Completing the square for a sech-type well in three-dimensional hyperbolic space

(a) A particle in three-dimensional hyperbolic space of curvature −1 has H = −∇² + V with V = −8 sech⁴r (ħ²/2m = 1), where r is the distance from a fixed point. E₀ is its lowest energy. Bound E₀ from below by factorizing H, and from above by a trial state.
(b) As in (a), with V = −20 sech⁴r.

Bounds are rounded outwards (lower ones down, upper ones up). Gaps, and the percentages by which bounds miss, come from the rounded numbers as printed.

(a) The ground state has no node, so work among radial states. Here ∇²ψ = ψ″ + 2ψ′ coth r, with weight sinh²r. Put y = sech²r ∈ (0, 1], so that y′ = −2y tanh r, tanh²r = 1 − y and V = −8y².

For real W(r), integrating ‖ψ′ + Wψ‖² by parts gives H = A†A + U, with A = d/dr + W and U = V + div W − W², where div W = W′ + 2W coth r. As A†A ≥ 0, E₀ ≥ inf U, and a number lies under U if the difference can be written with no negative term.

With W = (a + by + ky²) tanh r, U = 2a − a² + (a² − 2ab + a)y + (2ab − 2ak − b² + 3b − 2k − 8)y² + (2ak + b² − 2bk + 5k)y³ + (2bk − k²)y⁴ + k²y⁵, and inf U is largest near a = 1.69, b = 1.32 and k = −0.161. For W = (27/16 + 21y/16 − 5y²/32) tanh r,
  div W = 27/8 + 27y/16 + 17y²/4 − 25y³/32 and W² = 729/256 + 405y/256 − 207y²/64 − 411y³/256 + 445y⁴/1024 − 25y⁵/1024
  U = 135/256 + 27y/256 − 33y²/64 + 211y³/256 − 445y⁴/1024 + 25y⁵/1024
  U − 135/256 = y(y − 1/2)²[(1 − y)(395/1024 − 25y/1024) + 77/5120] + (147/20480)y(y − 6/7)² ≥ 0
so E₀ ≥ 135/256 > 0.5273.

Upper bound. The mean energy of any trial state is at least E₀. The state ψ = (sech r)^a has ⟨yⁿ⁺¹⟩/⟨yⁿ⟩ = 2(a + n − 1)/(2a + 2n + 1), and kinetic energy 3a²/(2a + 1). So ⟨H⟩ = 3a²/(2a + 1) − 32a(a − 1)/((2a + 1)(2a + 3)), which has a minimum near a = 2.07, and a = 2 gives E₀ ≤ 12/5 − 64/35 = 4/7 < 0.5715.

A more flexible state does better. Take ψ = (1 + y)φ with φ = (sech r)^(5/3), so that ψ′/φ = (−5/3 − 11y/3) tanh r. Averaging over the normalized φ², ⟨yⁿ⁺¹⟩/⟨yⁿ⟩ = 2(3n + 2)/(6n + 13), so ⟨y⟩ = 4/13, ⟨y²⟩ = 40/247, ⟨y³⟩ = 128/1235 and ⟨y⁴⟩ = 2816/38285. Then
  norm = ⟨1 + 2y + y²⟩ = 1 + 8/13 + 40/247 = 439/247
  kinetic = ⟨25/9 + 85y/9 + 11y²/9 − 121y³/9⟩ = 25/9 + 340/117 + 440/2223 − 15488/11115 = 5543/1235
  potential = ⟨−8y² − 16y³ − 8y⁴⟩ = −320/247 − 2048/1235 − 22528/38285 = −10432/2945
and E₀ ≤ (5543/1235 − 10432/2945)/(439/247) = 36217/68045 < 0.5323.

So 0.5273 ≤ E₀ ≤ 0.5323, a gap of 1.1% of the binding energy (0.469 below the continuum at 1). Numerically (uncertified) E₀ ≈ 0.53114. On the same scale the lower bound misses it by 0.82%, and the upper bounds 0.5715 and 0.5323 by 8.6% and 0.25%. In the numerical state, ⟨A†A⟩ makes up under 1% of E₀ − 135/256 and ⟨U − 135/256⟩ the rest.

(b) Put y = sech²r ∈ (0, 1], so that y′ = −2y tanh r, tanh²r = 1 − y and V = −20y².

With W = ay tanh r, U = (−a² + 3a − 20)y² + a²y³, and inf U is largest near a = 5.62. For W = 6y tanh r,
  div W = 18y² and W² = 36y² − 36y³
  U = 36y³ − 38y²
  U + 32/5 = 32/5 − 38y² + 36y³ = 36y(y − 2/3)² + 10(y − 4/5)² ≥ 0
so E₀ ≥ −32/5 = −6.4.

With W = (a + by) tanh r, U = 2a − a² + (a² − 2ab + a)y + (2ab − b² + 3b − 20)y² + b²y³, and inf U is largest near a = 3.35 and b = 1.87. For W = (67/20 + 19y/10) tanh r,
  div W = 67/10 + 67y/20 + 57y²/10 and W² = 4489/400 + 603y/400 − 228y²/25 − 361y³/100
  U = −1809/400 + 737y/400 − 259y²/50 + 361y³/100
  U + 227/50 = 7/400 + 737y/400 − 259y²/50 + 361y³/100 = (361/100)y(y − 259/361)² + (7/400 − 2267y/144400) ≥ 0
so E₀ ≥ −227/50 = −4.54.

Upper bound. The state ψ = (sech r)^a has ⟨yⁿ⁺¹⟩/⟨yⁿ⟩ = 2(a + n − 1)/(2a + 2n + 1), and kinetic energy 3a²/(2a + 1). So ⟨H⟩ = 3a²/(2a + 1) − 80a(a − 1)/((2a + 1)(2a + 3)), which has a minimum near a = 4.50, and a = 9/2 gives E₀ ≤ 243/40 − 21/2 = −177/40 = −4.425.

A more flexible state does better. Take ψ = (1 + 2y)φ with φ = (sech r)^(7/2), so that ψ′/φ = (−7/2 − 11y) tanh r. Averaging over the normalized φ², ⟨yⁿ⁺¹⟩/⟨yⁿ⟩ = (2n + 5)/(2(n + 4)), so ⟨y⟩ = 5/8, ⟨y²⟩ = 7/16, ⟨y³⟩ = 21/64 and ⟨y⁴⟩ = 33/128. Then
  norm = ⟨1 + 4y + 4y²⟩ = 1 + 5/2 + 7/4 = 21/4
  kinetic = ⟨49/4 + 259y/4 + 44y² − 121y³⟩ = 49/4 + 1295/32 + 77/4 − 2541/64 = 2065/64
  potential = ⟨−20y² − 80y³ − 80y⁴⟩ = −35/4 − 105/4 − 165/8 = −445/8
and E₀ ≤ (2065/64 − 445/8)/(21/4) = −1495/336 < −4.449.

So −4.540 ≤ E₀ ≤ −4.449, a gap of 1.7% of the binding energy (5.46 below the continuum at 1). Numerically (uncertified) E₀ ≈ −4.4590. On the same scale the lower bounds −6.400 and −4.540 miss it by 36% and 1.5%, and the upper bounds −4.425 and −4.449 by 0.62% and 0.18%. In the numerical state, and for the last W, ⟨A†A⟩ makes up under 1% of E₀ + 227/50 and ⟨U + 227/50⟩ the rest.